Quenched free energy of a disordered directed polymer on three lanes

A directed path runs along three lanes, and at each step stays, with weight x, or moves to an adjacent lane. It then gains the weight u, v or w of the lane it is in. Steps are independently of type A with (x, u) = (4, 3) or B with (x, u) = (1, 1), equally likely, and v = 2 and w = 1 throughout. Bound γ = lim ⟨ln Z⟩/N = −βf per step.

Bounds are rounded outwards (lower ones down, upper ones up), as are the least and greatest ratios below. Gaps come from the printed numbers.

The state is the lane. From the old state (row) to the new (column), the transfer matrices are A = [12 2 0; 3 8 1; 0 2 4] and B = [1 2 0; 1 2 1; 0 2 1].

By Jensen, averaging Z itself bounds γ from above: (1/2)A + (1/2)B = [13 4 0; 4 10 2; 0 4 5]/2 has the characteristic polynomial 4λ³ − 56λ² + 221λ − 233 and top eigenvalue 8.0107, so γ ≤ 2.0808. Multiplying each type's matrix by some c > 0 only adds ⟨ln c⟩ to γ, but can improve this annealed bound (Morita). Annealing shifts the types' frequencies to 0.811 and 0.189, and c = (1, 4) counters that. It gives [16 10 0; 7 16 5; 0 10 8]/2, with eigenvalue 12.9404, and subtracting (1/2) ln 4 leaves γ ≤ 1.8673. Such weights on runs of 2, 3 and 4 steps give 1.86512, 1.864999 and 1.8649739. From below, ln Z is convex in the entries' logarithms, so each entry may be replaced by its geometric mean: [3.464 2 0; 1.732 4 1; 0 2 2] has eigenvalue 5.9204, and γ ≥ 1.7784.

End the product of matrices with the column e = (3, 4, 3), which doesn't change γ. A step M after the k steps W multiplies Z by a weighted mean of the ratios of WMe's components to We's, whatever came earlier. So the mean logarithms of the least and greatest ratio bound γ.
k = 0: Ae = (44, 44, 20): 20/3 to 44/3; Be = (11, 14, 11): 7/2 to 11/3. So (1/2) ln(20/3) + (1/2) ln(7/2) ≤ γ ≤ (1/2) ln(44/3) + (1/2) ln(11/3), or 1.574 ≤ γ ≤ 1.993.
k = 1: AAe = (616, 504, 168): 42/5 to 14; ABe = (160, 156, 72): 39/11 to 40/11; BAe = (132, 152, 108): 108/11 to 12; BBe = (39, 50, 39): 39/11 to 25/7. So (1/4) ln(42/5) + (1/2) ln(39/11) + (1/4) ln(108/11) ≤ γ ≤ (1/4) ln 14 + (1/4) ln(40/11) + (1/4) ln 12 + (1/4) ln(25/7), or 1.735 ≤ γ ≤ 1.922.
k = 2: AAAe = (8400, 6048, 1680): 10 to 150/11; AABe = (2232, 1800, 600): 25/7 to 279/77; ABAe = (1888, 1720, 736): 92/9 to 59/5; ABBe = (568, 556, 256): 71/20 to 139/39; BAAe = (1624, 1792, 1176): 98/9 to 406/33; BABe = (472, 544, 384): 32/9 to 68/19; BBAe = (436, 544, 412): 412/39 to 436/39; BBBe = (139, 178, 139): 89/25 to 139/39. So 1.806 ≤ γ ≤ 1.889.
k = 3: AAAAe = (112896, 75264, 18816): 56/5 to 336/25; AAABe = (30384, 21696, 6000): 25/7 to 633/175; AABAe = (26096, 20160, 6384): 266/25 to 11.692; AABBe = (7928, 6408, 2136): 991/279 to 89/25; ABAAe = (23072, 20384, 8288): 259/23 to 721/59; ABABe = (6752, 6152, 2624): 82/23 to 769/215; ABBAe = (6320, 6072, 2736): 171/16 to 790/71; ABBBe = (2024, 1980, 912): 495/139 to 253/71; BAAAe = (20496, 22176, 13776): 82/7 to 366/29; BAABe = (5832, 6432, 4200): 25/7 to 729/203; BABAe = (5328, 6064, 4176): 87/8 to 666/59; BABBe = (1680, 1936, 1368): 121/34 to 57/16; BBAAe = (5208, 6384, 4760): 11.553 to 11.945; BBABe = (1560, 1944, 1472): 368/103 to 390/109; BBBAe = (1524, 1936, 1500): 10.791 to 10.965; BBBBe = (495, 634, 495): 495/139 to 317/89. The unrounded ratios give 1.838 ≤ γ ≤ 1.875.

Gaps are relative to the plain annealed bound's excess over the last row's midpoint, 0.216.
k | sequences | γ ≥ | γ ≤ | gap | time
3 | 16 | 1.838 | 1.875 | 17% | <0.01 s
4 | 32 | 1.853 | 1.870 | 7.9% | <0.01 s
5 | 64 | 1.8598 | 1.8668 | 3.2% | <0.01 s
6 | 128 | 1.8627 | 1.8658 | 1.4% | <0.01 s
7 | 256 | 1.8640 | 1.8653 | 0.60% | <0.01 s
8 | 512 | 1.86455 | 1.86511 | 0.26% | <0.01 s
10 | 2,048 | 1.86489 | 1.86500 | 0.051% | 0.01 s
12 | 8,192 | 1.864954 | 1.864973 | 0.0088% | 0.05 s
14 | 32,768 | 1.8649652 | 1.8649687 | 0.0016% | 0.2 s
16 | 131,072 | 1.86496726 | 1.86496789 | 0.00029% | 0.7 s

The periodic chain AB = [14 28 2; 11 24 9; 2 12 6] grows at 1.8442 per step, below γ. Long pure stretches, with eigenvalues 13.2034 and (3 + √17)/2, give 1.9253, above γ.